A few dressed operators in place of all of T1 and T2: the valence electrons of AlF⁻ at 1.69 Å

AlF⁻, with its nuclei 1.69 Å apart along z. We keep 11 electrons in 8 localized ROHF/cc-pVDZ orbitals of the doublet, and freeze the other 12. Filled in the mean field: 1 = s(F), 2 = px(F), 3 = py(F), 4 = pz(F), 5 = s(Al). Half filled: 6 = px(Al). Empty: 7 = py(Al), 8 = sp(Al).

H = Σ h_pq E_pq + ½ Σ (pq|rs)(E_pq E_rs − δ_qr E_ps), where E_pq = a_p†a_q + b_p†b_q, and a and b annihilate up and down electrons. Our bounds are for this finite model, defined by these rounded integrals, with h_pq = h_qp, (pq|rs) = (qp|rs) = (rs|pq) and all others zero. Repulsion integrals under 8 were replaced by their mean field. All energies are in millihartree.
h11 = −7324, h22 = −6318, h33 = −6283, h44 = −6358, h55 = −2514, h66 = −2283, h77 = −2625, h88 = −3186, h14 = 30, h15 = −179, h18 = 733, h26 = 572, h37 = 695, h45 = 59, h48 = −512, h58 = −447
(11|11) = 885, (11|22) = 829, (11|33) = 823, (11|44) = 824, (11|55) = 226, (11|66) = 233, (11|77) = 276, (11|88) = 388, (22|22) = 839, (22|33) = 752, (22|44) = 755, (22|55) = 222, (22|66) = 233, (22|77) = 266, (22|88) = 371, (33|33) = 827, (33|44) = 750, (33|55) = 222, (33|66) = 227, (33|77) = 275, (33|88) = 370, (44|44) = 836, (44|55) = 226, (44|66) = 229, (44|77) = 271, (44|88) = 375, (55|55) = 339, (55|66) = 273, (55|77) = 302, (55|88) = 280, (66|66) = 259, (66|77) = 249, (66|88) = 246, (77|77) = 311, (77|88) = 278, (88|88) = 314
(12|12) = 164, (13|13) = 163, (14|14) = 165, (17|17) = 8, (18|18) = 41, (23|23) = 40, (24|24) = 42, (26|26) = 17, (28|28) = 16, (34|34) = 41, (37|37) = 29, (38|38) = 16, (48|48) = 34, (56|56) = 56, (57|57) = 65, (58|58) = 41, (67|67) = 15, (68|68) = 15, (78|78) = 22
(11|14) = −10, (11|15) = 13, (11|18) = −126, (11|26) = −91, (11|37) = −115, (11|48) = 92, (11|58) = 60, (22|14) = 10, (22|15) = 13, (22|18) = −111, (22|26) = −93, (22|37) = −102, (22|48) = 79, (22|58) = 58, (33|14) = 10, (33|15) = 13, (33|18) = −110, (33|26) = −80, (33|37) = −115, (33|48) = 77, (33|58) = 58, (44|14) = 28, (44|15) = 14, (44|18) = −102, (44|26) = −80, (44|37) = −100, (44|48) = 88, (44|58) = 59, (55|14) = −27, (55|37) = 12, (55|48) = −22, (55|58) = −19, (66|14) = −18, (66|48) = −11, (77|14) = −24, (77|48) = −14, (77|58) = 11, (88|14) = −45, (88|18) = −25, (88|26) = −14, (88|37) = −15, (88|45) = −9, (88|58) = 21
(12|16) = −26, (12|24) = 9, (12|28) = −20, (12|56) = 12, (12|68) = 17, (13|17) = −33, (13|34) = 8, (13|38) = −19, (13|47) = −10, (13|57) = 13, (13|78) = 23, (14|18) = 25, (14|26) = −9, (14|37) = −14, (14|45) = 9, (14|58) = −9, (18|26) = 20, (18|37) = 26, (18|48) = −30, (23|27) = −8, (25|56) = 8, (26|37) = 18, (26|48) = −16, (28|56) = 9, (35|57) = 9, (37|48) = −22, (38|57) = 10, (45|58) = −8, (56|68) = 8, (57|78) = 16

Can we bound the energy E of the lowest doublet to within 0.15 with a few well-chosen sums of cubic operators? The variational 2-RDM (two-electron reduced density matrix) lower bound, or bootstrap, is a semidefinite program. Its unknowns are the one- and two-body moments (expectation values), and it minimizes ⟨H⟩ under conditions that the true state meets. The moments that it finds, the minimizer, need not be those of any state. They can be taken real, and averaged over spin rotations and the changes of orbitals' signs that leave H unchanged. For an open shell, averaging over rotations makes the program smaller but the bound weaker. We start with the sum rules ⟨N⟩ = 11, ⟨E_pq N⟩ = 11⟨E_pq⟩ and ⟨S²⟩ = ¾, and with ⟨O†O⟩ ≥ 0 for every O that removes two electrons (the P condition), adds two (Q) or moves one (G). The three-index conditions T1 and T2 are large, so we impose them only on a few chosen operators, such as eigenvectors of their matrices at the current minimizer. Each can give a separate inequality, or a row of a small matrix, which covers their combinations too. At each step we try further conditions, shortlist them by their results, and from that list keep the cheapest that meets the target, or else the cheapest that gains at least two thirds as much as the best.

For orbital 1, say, α1 = a1†a1, β1 = b1†b1, α1′ = 1 − α1, n1 = E11, m1 = 2 − n1, q1 = n1 − 1, S1 is its spin, and z1 and s1 project on zero and single occupation. A configuration lists the number of electrons in each orbital. The upper bound comes from a trial state, here the lowest doublet eigenvector, at −32567.895. Its main configurations, with their weights rounded down, are 22222100 96.8%, 22220120 2.1%, 22220102 0.21%, 22112111 0.11%, 22121111 0.07%, 21222200 0.07%. Numbers are computed in floating point unless they are called proved. Proved bounds are rounded outwards. Unproved energies and gains can be off by 1 in their last digit, as we round them so that they add up. Working uses the printed numbers, an expectation value given without working uses the unrounded moments, and a 0 may be a small number rounded.

Step 1. P, Q and G give −32570.805, which leaves a gap of 2.910. We show a few of the moments, rounded, in units of 10⁻⁴. We mostly pick ones that differ a lot from the trial state's, or that a test below depends on.
moment | meaning | trial state | minimizer
n7 | electrons in py(Al) | 484 | 656
q6 | excess electrons in px(Al) | 23 | −39
z5 | s(Al) empty | 235 | 278
S5·S6 | spin correlation of s(Al) and px(Al) | −5 | 98
S6·S7 | spin correlation of px(Al) and py(Al) | 0 | −83
E85 | an electron from s(Al) to sp(Al) | 187 | 152
E75² | a pair from s(Al) to py(Al) | −2877 | −3065
Against the trial state, the minimizer changes the terms of H that move no electrons by +3.87. Among the others, it saves most on moving an electron from s(Al) to sp(Al) (−1.44), then a pair from s(Al) to py(Al) (−1.22), then a pair from s(Al) to sp(Al) (−0.83).

Erdahl's T1 condition is ⟨O†O + OO†⟩ ≥ 0 for any sum O of products of three annihilators. The three-body terms cancel. T2 is like T1, but for products of a creator followed by two annihilators.
We count one eigenvector for each spin multiplet, and mark the quartets with a star. T1's lowest eigenvalues are −134, −38, −37, −30, −25, −24, −17, −12*, −11*, −9.8, −9.5, −7.8, −5.3, −4.3. T2's lowest eigenvalues are −195, −101, −74, −54, −51, −49, −48, −44, −40, −40*, −38, −35, −31*, −31. The lowest eigenvector of T2 begins 0.79 a5†a6b5 + 0.40 b5†b6b5 − 0.39 a5†b6a5 + 0.10 a5†a6b4 + 0.07 a4†a6b5. These terms carry 95% of its weight, and on their own give ⟨O†O + OO†⟩ = −118.

To find the numbered tests, we scan thousands of simple three-index inequalities at the minimizer, and pick a few that it breaks, favouring short ones with a large estimated gain.

(1) This tests the amplitude for moving an electron from s(Al) to sp(Al) with the T2 operators u = b5†a5b6, v = b5†a6b8 and w = b8†a5b6, writing (u,v) for ⟨u†v + vu†⟩.
(u,u) = ⟨α5β5′β6 + α5′β5β6′⟩ = ⟨α5′ − α5′β5′ − α5′β6 + β5′β6⟩ = 287 − 278 − 180 + 115 = −56, which is already impossible
(v,v) = ⟨β5′α6β8 + β5α6′β8′⟩ = ⟨1 − β5′ − α6 − β8 + β5′α6 + β5′β8 + α6β8⟩ = 10000 − 287 − 4981 − 75 + 180 + 62 + 62 = 4961
(w,w) = ⟨α5β6β8′ + α5′β6′β8⟩ = ⟨β6 − α5′β6 + α5′β8 − β6β8⟩ = 4981 − 180 + 62 − 53 = 4810
(u,v) = ⟨a6†b8†b6a5⟩ = −267
(u,w) = ⟨b8†b5α5′ − b8†b5β6⟩ = −4 − 177 = −181
(v,w) = 0
For O = 20u + v + w, (O,O) = 400(−56) + 4961 + 4810 + 40(−267) + 40(−181) + 2(0) = −30549, which is impossible. The trial state gives 8364.

T2′ extends T2 by letting each of its two squares add its own single annihilators, on any of the same orbitals, to O. Three sets in braces give the orbitals for each of O's three factors.
A condition's cost is its number of Lagrange multipliers: one for an equation or inequality, and r(r + 1)/2 for each spin block with r rows, which makes 6304 for P, Q and G. Its gain is the rise in the bound when we add it and solve again.
To search for good orbitals for a type of condition, we estimate the gains of many choices, solve with up to three of the most promising, and list the best. Other candidates may just take the orbitals of a numbered test. In all we solve with 12 conditions, and list 11.
condition | cost | gain
lowest T1 eigenvector | 1 | 0.624
lowest T2 eigenvector | 1 | 0.842
(1) with any coefficients | 6 | 0.697
12 lowest T1 eigenvectors as separate inequalities | 12 | 1.055
12 lowest T2 eigenvectors as separate inequalities | 12 | 1.249
12 lowest T1 eigenvectors as one matrix | 58 | 1.127
12 lowest T2 eigenvectors as one matrix | 67 | 1.405
T1 on {5,7}{7,8}{5,6,7} | 101 | 0.742
17 lowest T1 eigenvectors as one matrix | 123 | 1.144
24 lowest T2 eigenvectors as one matrix | 237 | 1.573
T2′ on the commutators [H, a_p] | 300 | 0.096
We keep the 12 lowest T2 eigenvectors as separate inequalities, and the gap falls to 1.661.

Step 2.
moment | meaning | trial state | minimizer
s6 | px(Al) singly occupied | 9977 | 9877
m5q6 | holes in s(Al) times excess electrons in px(Al) | 5 | 54
S6·S7 | spin correlation of px(Al) and py(Al) | 0 | 70
E85 | an electron from s(Al) to sp(Al) | 187 | 142
E84² | a pair from pz(F) to sp(Al) | −449 | −552

T1's lowest eigenvalues are −72, −24, −18, −13, −10, −9.1, −7.0, −6.0, −5.6, −3.7, −1.8*, −1.1, −0.9. T2's lowest eigenvalues are −68, −43, −32, −31, −24, −24, −22, −20, −19, −19, −17, −16, −15*, −14*. The lowest eigenvector of T1 begins 0.70 b7a6b5 − 0.67 a7b6b5 + 0.11 b8b6a3 − 0.10 b7b5a2 − 0.10 a7b6b4. These terms carry 97% of its weight, and on their own give ⟨O†O + OO†⟩ = −57.

(2) This tests the spins and occupations of s(Al), px(Al) and py(Al) with the T1 operators u = a5a6b7 and v = a5b6a7.
(u,u) = ⟨α5α6β7 + α5′α6′β7′⟩ = ⟨α5′ − α5′α6 − α5′β7 + α6β7⟩ = 246 − 139 − 221 + 103 = −11, which is already impossible
(v,v) = ⟨α5β6α7 + α5′β6′α7′⟩ = ⟨α5′ − α5′β6 − α5′α7 + β6α7⟩ = 246 − 135 − 222 + 103 = −8, which is already impossible
(u,v) = ⟨−a6†b7†b6a7⟩ = 47
For O = u − v, (O,O) = −11 + (−8) − 2(47) = −113, which is impossible. The trial state gives 53. Mixing in 113/166 ≈ 68% of the trial state would repair it, so alone it can close at most that much of the gap.

Eigenvectors halfway to the trial state are taken at the mean of its moments and the minimizer's.
We solve with 11 conditions, and list 10.
condition | cost | gain
lowest T2 eigenvector | 1 | 0.015
(2) alone | 1 | 0.019
12 lowest T1 eigenvectors as separate inequalities | 12 | 0.101
12 lowest T2 eigenvectors as separate inequalities | 12 | 0.261
10 lowest T1 eigenvectors halfway to the trial state as one matrix | 46 | 0.244
12 lowest T1 eigenvectors as one matrix | 67 | 0.243
12 lowest T2 eigenvectors as one matrix | 78 | 0.451
13 lowest T1 eigenvectors as one matrix | 79 | 0.245
T1 on {7}{1,6,8}{4,5,8} | 189 | 0.047
12 lowest T2 eigenvectors in one matrix with those kept | 277 | 0.560
We keep the 12 lowest T2 eigenvectors as one matrix, and the gap falls to 1.210.

Step 3.
moment | meaning | trial state | minimizer
q6 | excess electrons in px(Al) | 23 | −65
s6 | px(Al) singly occupied | 9977 | 9846
m4n8 | holes in pz(F) times electrons in sp(Al) | 48 | 55
m5n8 | holes in s(Al) times electrons in sp(Al) | 109 | 141
E85 | an electron from s(Al) to sp(Al) | 187 | 171

T1's lowest eigenvalues are −29, −13, −6.6*, −5.9, −4.7, −3.2, −2.2, −1.2, −0.9, −0.9, −0.7, −0.1. T2's lowest eigenvalues are −25, −19, −16, −12, −12, −12*, −11, −9.9, −9.9, −9.3*, −9.2, −8.2, −7.6, −6.5*. The lowest eigenvector of T1 begins 0.71 b7a6b5 − 0.64 a7b6b5 + 0.15 b8b6a3 + 0.11 b8b7a2 − 0.11 a8b7b2. These terms carry 96% of its weight, and on their own give ⟨O†O + OO†⟩ = −18.

(3) This tests the amplitude for moving an electron from s(F) to pz(F) with the T1 operators u = a4a5a8, v = a1a5a8 and w = a3a4a7.
(u,u) = ⟨α4α5α8 + α4′α5′α8′⟩ = ⟨α8 + α4′α5′ − α4′α8 − α5′α8⟩ = 57 + 0 − 18 − 36 = 3
(v,v) = ⟨α1α5α8 + α1′α5′α8′⟩ = ⟨α8 + α1′α5′ − α1′α8 − α5′α8⟩ = 57 + 0 − 8 − 36 = 13
(w,w) = ⟨α3α4α7 + α3′α4′α7′⟩ = ⟨α7 + α3′α4′ − α3′α7 − α4′α7⟩ = 297 + 4 − 26 − 6 = 269
(u,v) = ⟨−a4†a1α5′ + a4†a1α8⟩ = −0 + 12 = 12
(u,w) = ⟨−a5†a8†a7a3⟩ = 20
(v,w) = 0
For O = 11u − 7v − w, (O,O) = 121(3) + 49(13) + 269 − 154(12) − 22(20) + 14(0) = −1019, which is impossible. The trial state gives 802. So alone it can close at most 1019/1821 ≈ 56% of the gap.

We solve with 10 conditions, and list 9.
condition | cost | gain
lowest T2 eigenvector | 1 | 0.124
(3) alone | 1 | 0.034
12 lowest T1 eigenvectors as separate inequalities | 12 | 0.111
12 lowest T2 eigenvectors as separate inequalities | 12 | 0.231
7 lowest T1 eigenvectors halfway to the trial state as one matrix | 22 | 0.126
12 lowest T2 eigenvectors as one matrix | 58 | 0.335
12 lowest T1 eigenvectors as one matrix | 67 | 0.134
T2 on {5,8}†{2,6}{5,8} | 172 | 0.088
12 lowest T2 eigenvectors in one matrix with those kept | 567 | 0.407
We keep the 12 lowest T2 eigenvectors as one matrix, and the gap falls to 0.875.

Step 4.
moment | meaning | trial state | minimizer
n7 | electrons in py(Al) | 484 | 530
q6 | excess electrons in px(Al) | 23 | 10
S6·S7 | spin correlation of px(Al) and py(Al) | 0 | 16
E85 | an electron from s(Al) to sp(Al) | 187 | 237
E75² | a pair from s(Al) to py(Al) | −2877 | −2940
Against the trial state, the minimizer changes the terms of H that move no electrons by +1.45. Among the others, it saves most on moving a pair from s(Al) to py(Al) (−0.41), then an electron from s(Al) to sp(Al) (−0.34), then two electrons from px(F) and py(F) to px(Al) and py(Al) (−0.28).

T1's lowest eigenvalues are −6.6, −5.9, −5.6, −3.8, −3.8, −3.3, −2.4, −2.3, −1.6, −1.2*, −0.8, −0.8, −0.1. T2's lowest eigenvalues are −12, −10, −8.1, −7.9, −7.4, −7.0, −6.9, −5.8, −5.7, −5.7, −5.6*, −4.4*, −4.2, −4.2. The lowest eigenvector of T2 begins 0.70 a8†b6a6 − 0.23 a8†b7a7 − 0.22 b6†b6b5 − 0.22 a6†a6b5 − 0.21 a5†b6a6. These terms carry 68% of its weight, and on their own give ⟨O†O + OO†⟩ = 500, so the small terms are what makes it negative.

We solve with 10 conditions, and list 9.
condition | cost | gain
12 lowest T1 eigenvectors as separate inequalities | 12 | 0.026
12 lowest T2 eigenvectors as separate inequalities | 12 | 0.072
13 lowest T1 eigenvectors as separate inequalities | 13 | 0.026
7 lowest T1 eigenvectors halfway to the trial state as one matrix | 28 | 0.027
12 lowest T2 eigenvectors as one matrix | 58 | 0.081
12 lowest T1 eigenvectors as one matrix | 67 | 0.039
T2 on {1,4,8}†{2,6}{2,6} | 84 | 0.007
24 lowest T2 eigenvectors as one matrix | 192 | 0.122
12 lowest T2 eigenvectors in one matrix with those kept | 961 | 0.170
We keep the 24 lowest T2 eigenvectors as one matrix, and the gap falls to 0.753.

Step 5.
moment | meaning | trial state | minimizer
n7 | electrons in py(Al) | 484 | 536
q6 | excess electrons in px(Al) | 23 | −2
s6 | px(Al) singly occupied | 9977 | 9947
E75² | a pair from s(Al) to py(Al) | −2877 | −2923
E62E73 | electrons from px(F) to px(Al) and from py(F) to py(Al) | −306 | −372

T1's lowest eigenvalues are −3.6, −3.4, −2.3, −2.2, −1.1, −0.8, −0.6, −0.2, −0.1. T2's lowest eigenvalues are −6.8, −5.9, −5.5, −4.7, −4.5, −4.1, −3.7*, −3.6, −3.5, −3.5*, −3.4, −3.2, −3.2, −2.8*. The lowest eigenvector of T2 begins 0.56 a5†a6b5 − 0.29 a5†b6a5 − 0.29 a5†b5a2 + 0.27 b5†b6b5 − 0.21 a5†b8a2. These terms carry 60% of its weight, and on their own give ⟨O†O + OO†⟩ = 11.

condition | cost | gain
lowest T1 eigenvector | 1 | 0.006
9 lowest T1 eigenvectors as separate inequalities | 9 | 0.015
4 lowest T1 eigenvectors halfway to the trial state as one matrix | 10 | 0.014
12 lowest T2 eigenvectors as separate inequalities | 12 | 0.064
24 lowest T2 eigenvectors as separate inequalities | 24 | 0.074
9 lowest T1 eigenvectors as one matrix | 45 | 0.019
12 lowest T2 eigenvectors as one matrix | 58 | 0.072
T1 on {5,7}{3,4,5}{5,7,8} | 259 | 0.001
12 lowest T2 eigenvectors in one matrix with those kept | 1957 | 0.184
We keep the 12 lowest T2 eigenvectors in one matrix with those kept, and the gap falls to 0.569.

Step 6.
moment | meaning | trial state | minimizer
q6 | excess electrons in px(Al) | 23 | 4
s6 | px(Al) singly occupied | 9977 | 9966
S6·S7 | spin correlation of px(Al) and py(Al) | 0 | 12
E85 | an electron from s(Al) to sp(Al) | 187 | 152
E62E73 | electrons from px(F) to px(Al) and from py(F) to py(Al) | −306 | −371

T1's lowest eigenvalues are −1.0, −0.7, −0.7, −0.1. T2's lowest eigenvalues are −2.1*, −2.1, −1.8, −1.7, −1.6*, −1.3, −1.3, −1.2*, −1.1, −1.1, −1.1, −1.0, −1.0*, −0.9. The lowest eigenvector of T2 begins 0.81 a5†b8b4 − 0.42 a5†b8b1 + 0.18 a8†b8b5 + 0.16 a5†b8b5 + 0.13 a2†b4b2. These terms carry 91% of its weight, and on their own give ⟨O†O + OO†⟩ = 24.

condition | cost | gain
lowest T1 eigenvector | 1 | 0.003
lowest T2 eigenvector | 1 | 0.015
4 lowest T1 eigenvectors as separate inequalities | 4 | 0.004
4 lowest T1 eigenvectors as one matrix | 10 | 0.004
12 lowest T2 eigenvectors as separate inequalities | 12 | 0.050
12 lowest T2 eigenvectors as one matrix | 51 | 0.060
12 lowest T2 eigenvectors in one matrix with those kept | 2590 | 0.096
We keep the 12 lowest T2 eigenvectors in one matrix with those kept, and the gap falls to 0.473.

We stop here, at our limit of six steps.

These six additions cost 4887, and fall short of the target. Leaving out each addition in turn would lose 0.000, 0.000, 0.000, 0.000, 0.000 and 0.096. For comparison, P, Q and G would leave 1.170 with all of T1 at a cost of 15792, or 0.114 with all of T2′ at a cost of 164856.

For the member of the multiplet with Sz = S, which S₊ annihilates, instead of the average over rotations, P, Q and G alone would cost 18200 and leave an energy gap of 1.214.

For the conditions that we kept, the Lagrange multipliers write H as a constant plus terms with nonnegative expectation values (a sum-of-squares certificate, too long to print). Rounding them and the trial state, checking in exact arithmetic and rounding the result outwards proves −32568.369 ≤ E ≤ −32567.895.
Evaluating the certificate in the trial state shows where the remaining gap is, rounded so as to add up: 0.001 in P, 0.127 in Q, 0.084 in G, 0.030 in step 5's addition and 0.231 in step 6's addition. The other conditions have under 0.001 each.